Bounds on the magnetization of the extended Hubbard model on a chain with four-rings and four sites per cell at n = 1

Spin-½ electrons move on an infinite one-dimensional lattice with sites A, B, C and D in each cell. Each cell's bonds, with the far end's cell offset in brackets, are of five types:
  α: A–C
  β: A–D
  γ: B–C
  δ: A–B(1), B–A(1)
  ζ: B–B(1)
Coordination numbers are 4 for A, 5 for B, 2 for C, and 1 for D.

  H = Σ_bonds [−t T_ij + V q_i q_j] + Σ_sites (U/2) q_i²,

with T_ij = Σ_σ (c†_iσ c_jσ + h.c.) and q_i = n_i − 1. Here t = 1, V = 1.5 and U = 16. There is n = 1 electron per site. Let m be twice the total Sᶻ per site, and e(m) the lowest energy per site at that m. How large can m be in a ground state, with and without a field term −b m?

Bounds are rounded outwards (lower ones down, upper ones up), and the lines' intercepts down; a tiny safety margin can shift even round values. Percentages come from the printed numbers, and the percentage of saturation is rounded up.

Lower bounds come from Anderson's argument. In a symmetry-averaged state equivalent terms have equal means, so one cell of H − 2bSᶻ has the same mean as any cluster operator h with the same total coefficient for each type of term. That mean is at least the lowest level of h over all particle numbers, or the sum of these if several clusters share h. The coefficients are optimized on the sites A0 B0 C0 B1 (I) and A0 B0 C0 D0 (II), and then on A0 B0 A1 B1 C1 D1 A2 B2, there with T_ij and S_i·S_j allowed on further pairs (S_i the spin at i), in 13 s a point. Sites are named by position, so B1 is site B of cell 1. Upper bounds are from matrix-product states of bond dimension up to 56. The gap between the two is given relative to the energy 0.2380 that the lowest trial state gains over uncorrelated sites, filled at random so as to minimize just the on-site terms. These have energy 0.

At m = 1/4, with sites numbered from 1 as listed, the coefficients on four sites, at b = 0.32, round to
  h on I = −T_13 − T_23 − 2 T_14 − T_24 + 8.06 q_1² − 0.16 q_2² + 8.16 q_4² + 8 q_3² + 1.42 q_1 q_3 + 1.5 q_2 q_3 + 3 q_1 q_4 + 1.5 q_2 q_4 − 0.12 Sᶻ_1 − 0.41 Sᶻ_2 − 0.23 Sᶻ_4 − 0.64 Sᶻ_3.
  h on II = −T_14 − 0.06 q_1² + 8 q_4² + 0.08 q_1 q_3 + 1.5 q_1 q_4 − 0.52 Sᶻ_1 − 0.64 Sᶻ_4.
With 0, 1, 2, … electrons the lowest levels are about 31.48, 16.61, 5.75, −1.929, −1.931, −1.929, 5.75, 16.61, 31.48 on I; 9.52, −0.42, −0.580, −0.580, −0.580, −0.580, −0.580, −0.42, 9.52 on II. The proved minima give e ≥ [−1.9313 − 0.5802 + 0.32]/4 ≥ −0.5479. A separate certificate, not shown, has less rounded coefficients, and its own minima over all particle numbers give −0.5470.

At m = 5/6, the coefficients on four sites, at b = 1.17, round to
  h on I = −T_13 − T_23 − 2 T_14 − T_24 + 8.04 q_1² − 0.23 q_2² + 8.23 q_4² + 8 q_3² + 1.5 q_1 q_3 + 1.5 q_2 q_3 + 3 q_1 q_4 + 1.5 q_2 q_4 − 2.05 Sᶻ_1 − 0.93 Sᶻ_2 − 1.41 Sᶻ_4 − 2.34 Sᶻ_3.
  h on II = −T_14 − 0.04 q_1² + 8 q_4² + 1.5 q_1 q_4 − 0.29 Sᶻ_1 − 2.34 Sᶻ_4.
The levels are about 31.54, 15.82, 4.18, −3.364, −3.365, −3.364, 4.18, 15.82, 31.54 on I; 9.46, −1.319, −1.319, −1.319, −1.319, −1.319, −1.319, −1.319, 9.46 on II. The proved minima give e ≥ [−3.3651 − 1.3191 + 1.17 × 10/3]/4 ≥ −0.1961. A separate certificate with less rounded coefficients gives −0.1945.

The table's other lower bounds, including all those on 8 sites, come from separate certificates that are not shown. Unless stated otherwise, what follows uses the better lower bound in each row. Full polarization is m = 1. Each certificate holds at every m, as a line of slope b below e(m).
m | lower bound, 4 sites | lower bound, 8 sites | upper bound | gap | the better bound's line
0 | −0.6140 | −0.2650 | −0.2380 | 11% | −0.265
1/4 | −0.5470 | −0.2581 | −0.2284 | 12% | −0.2751 + 0.068m
1/2 | −0.4520 | −0.2253 | −0.1944 | 13% | −0.3283 + 0.206m
2/3 | −0.3689 | −0.1811 | −0.1514 | 12% | −0.4205 + 0.359m
3/4 | −0.2916 | −0.1506 | −0.1235 | 11% | −0.4304 + 0.373m
5/6 | −0.1945 | −0.1155 | −0.0896 | 11% | −0.6922 + 0.692m
The fully polarized state is a single product state, with e(1) = 0 exactly.

Without a field, no line may lie above a trial energy at the ground state's m. Here the state with m = 0 reaches −0.2380, so m ≤ (−0.2380 + 0.3283)/0.206 ≤ 0.44. That is 44% of saturation at most. By convexity and spin reversal e(0) is the minimum, so full polarization costs at least 0.0000 + 0.2380 = 0.238 and at most 0.0000 + 0.2650 = 0.265 per site. To beat the state with m = 5/6, saturation needs b ≥ (0.0000 + 0.0896)/(1/6) ≥ 0.537.

In a field, m minimizes e − bm. A line a + sm and a trial value Φ of e − bm then require a + (s − b)m ≤ Φ.
  At b = 0.1 the state with m = 1/4 reaches −0.2534, so m ≤ (−0.2534 + 0.4205)/(0.359 − 0.1) ≤ 0.65.
  At b = 0.3 the state with m = 2/3 reaches −0.3514, so m ≥ (−0.3514 + 0.2751)/(0.068 − 0.3) ≥ 0.32 and m ≤ (−0.3514 + 0.6922)/(0.692 − 0.3) ≤ 0.87.
  At b = 0.4 the state with m = 3/4 reaches −0.4235, so m ≥ (−0.4235 + 0.3283)/(0.206 − 0.4) ≥ 0.49 and m ≤ (−0.4235 + 0.6922)/(0.692 − 0.4) ≤ 0.93.
  At b = 0.6 the state with m = 1 reaches −0.6000, so m ≥ (−0.6000 + 0.4304)/(0.373 − 0.6) ≥ 0.74.

Convexity also brackets the field that holds a given m between chords (lower limits under 0.01 are left out):
  m = 1/4: b ≤ (−0.1944 + 0.2581)/0.25 ≤ 0.26
  m = 1/2: b ≥ (−0.2253 + 0.2380)/0.5 ≥ 0.02 and b ≤ (−0.0896 + 0.2253)/(1/3) ≤ 0.41
  m = 2/3: b ≥ (−0.1811 + 0.2284)/(5/12) ≥ 0.11 and b ≤ (0.0000 + 0.1811)/(1/3) ≤ 0.55
  m = 3/4: b ≥ (−0.1506 + 0.1944)/0.25 ≥ 0.17 and b ≤ (0.0000 + 0.1506)/0.25 ≤ 0.61
  m = 5/6: b ≥ (−0.1155 + 0.1944)/(1/3) ≥ 0.23 and b ≤ (0.0000 + 0.1155)/(1/6) ≤ 0.70